Free energy of the spin-½ XXZ model on the NbO net with two types of bond at T = 8

The infinite NbO net has sites A, B and C in each cell (x,y,z). With a bare letter meaning cell 0, the bonds of type 1 are the translates of A–B, A–B(−1,−1,0), A–C and A–C(−1,0,−1); those of type 2 are the translates of B–C(0,1,0) and B–C(0,0,−1). Each site has Pauli matrices X, Y, Z, and H is the sum of XᵢXⱼ + YᵢYⱼ − 2 ZᵢZⱼ over bonds of type 1 and (1/4) XᵢXⱼ + (1/4) YᵢYⱼ − (1/2) ZᵢZⱼ over bonds of type 2. Bound f = −T ln tr e^(−H/T) per site.

Bounds are rounded outwards (lower ones down, upper ones up). Gaps and their scale Δ come from the printed numbers, and Δ is rounded up.

Cover the lattice with copies of a tile of N sites. The product of their Gibbs states gives Nf ≤ −T ln tr e^(−H_tile/T) + ⟨cut bonds⟩ (Gibbs–Bogoliubov).

The tile 1 = A, 2 = B, 3 = C has these levels, with Sᶻ = ΣZᵢ/2.
Sᶻ = ±1/2: on ↑↑↓, ↑↓↑, ↓↑↑, [0, 0, 2; 0, 0, 2; 2, 2, 4] gives 2 − 2√3, 0, 2 + 2√3
Sᶻ = ±3/2: −4
The trace is 2e^(1/2) + 2e^(0.183) + 2 + 2e^(−0.683) ≈ 8.7093, and the cut bonds average zero, so f ≤ −5.7717.

These are the bounds from the tiles found to keep the most squared coupling, with times that leave out that search.
N | bonds kept | f ≤ | time
3 | 2 of 6 | −5.7717 | 0.01 s
6 | 5 of 12 | −5.8267 | 0.01 s
9 | 8 of 18 | −5.8451 | 0.04 s
12 | 12 of 24 | −5.8815 | 1 s

Now order the sites by z, then y, then x, then letter. Give each a shield, a few earlier sites, and let h be its bonds to earlier sites. By strong subadditivity, f is at least the mean over sites of ⟨h⟩ − T[S(site and shield) − S(shield)]. Each term alone is at least −T ln λmax(R), where R is e^(−h/T) traced over the site.
A has the earlier neighbours B(−1,−1,0), C(−1,0,−1), and R has eigenvalues 2.000, 2.108, 2.30084 (×2). Its shield then grows by B(0,−1,0), C(0,0,−1), C(0,1,−1).
B has the earlier neighbours A, C(0,0,−1), and R has eigenvalues 2.048, 2.077, 2.12414 (×2). Its shield then grows by C(0,1,−1), C(1,1,−1), B(−1,0,0).
C has the earlier neighbours A, B(0,−1,0), and R has eigenvalues 2.048, 2.077, 2.12414 (×2). Its shield then grows by C(−1,0,0), C(0,−1,0), C(−1,−1,0).
So −(8/3) ln(2.30084 × 2.12414 × 2.12414) gives f ≥ −6.25. The Markov entropy decomposition instead minimizes that mean over density matrices that agree wherever their images under H's symmetries overlap, with shields grown to k sites. Its gap to the best tiling's f ≤ −5.8815 is given relative to Δ = 0.473, the most that the best lower bound lets f lie below −T ln 2.
k | unknown averages | f ≥ | gap/Δ | time
2 | 8 | −6.1595 | 59% | 0.2 s
3 | 49 | −6.0395 | 33% | 0.3 s
4 | 165 | −6.0329 | 32% | 0.9 s
5 | 729 | −6.0173 | 29% | 3 s

These are some uncertified averages in the density matrices that attain those bounds, with a dash where none of them holds the sites.
average | k = 2 | k = 3 | k = 5
⟨XX⟩ on A, B | −0.066 | −0.083 | −0.091
⟨ZZ⟩ on A, B | 0.331 | 0.266 | 0.236
⟨XX⟩ on B, C(0,1,0) | −0.028 | −0.026 | −0.027
⟨ZZ⟩ on B, C(0,1,0) | 0.306 | 0.105 | 0.069
⟨ZZ⟩ on A, B(0,−1,0) | 0.854 | 0.168 | 0.037
⟨ZZ⟩ on B(−1,−1,0), C(−1,0,−1) | 0.865 | 0.218 | 0.077
⟨ZZ⟩ on B(−1,−1,0), B(0,−1,0) | – | 0.095 | 0.036
⟨ZZ⟩ on C(−1,0,−1), B(0,−1,0) | – | 0.573 | 0.058
⟨ZZ⟩ on A, C(0,1,−1) | – | 0.717 | 0.093

With translations as the only lattice symmetry, k = 4 gives −6.0403. For comparison, the high-temperature series −T ln 2 − (33/8)T⁻¹ + (43/16)T⁻² + (2691/256)T⁻³ is no bound. It is set beside the bounds on f here.
T | k = 4 ≥ | tiles ≤ | series
32 | −22.308 | −22.272 | −22.307
16 | −11.341 | −11.268 | −11.335
8 | −6.033 | −5.881 | −5.998
4 | −3.702 | −3.364 | −3.472
2 | −3.043 | −2.334 | −1.463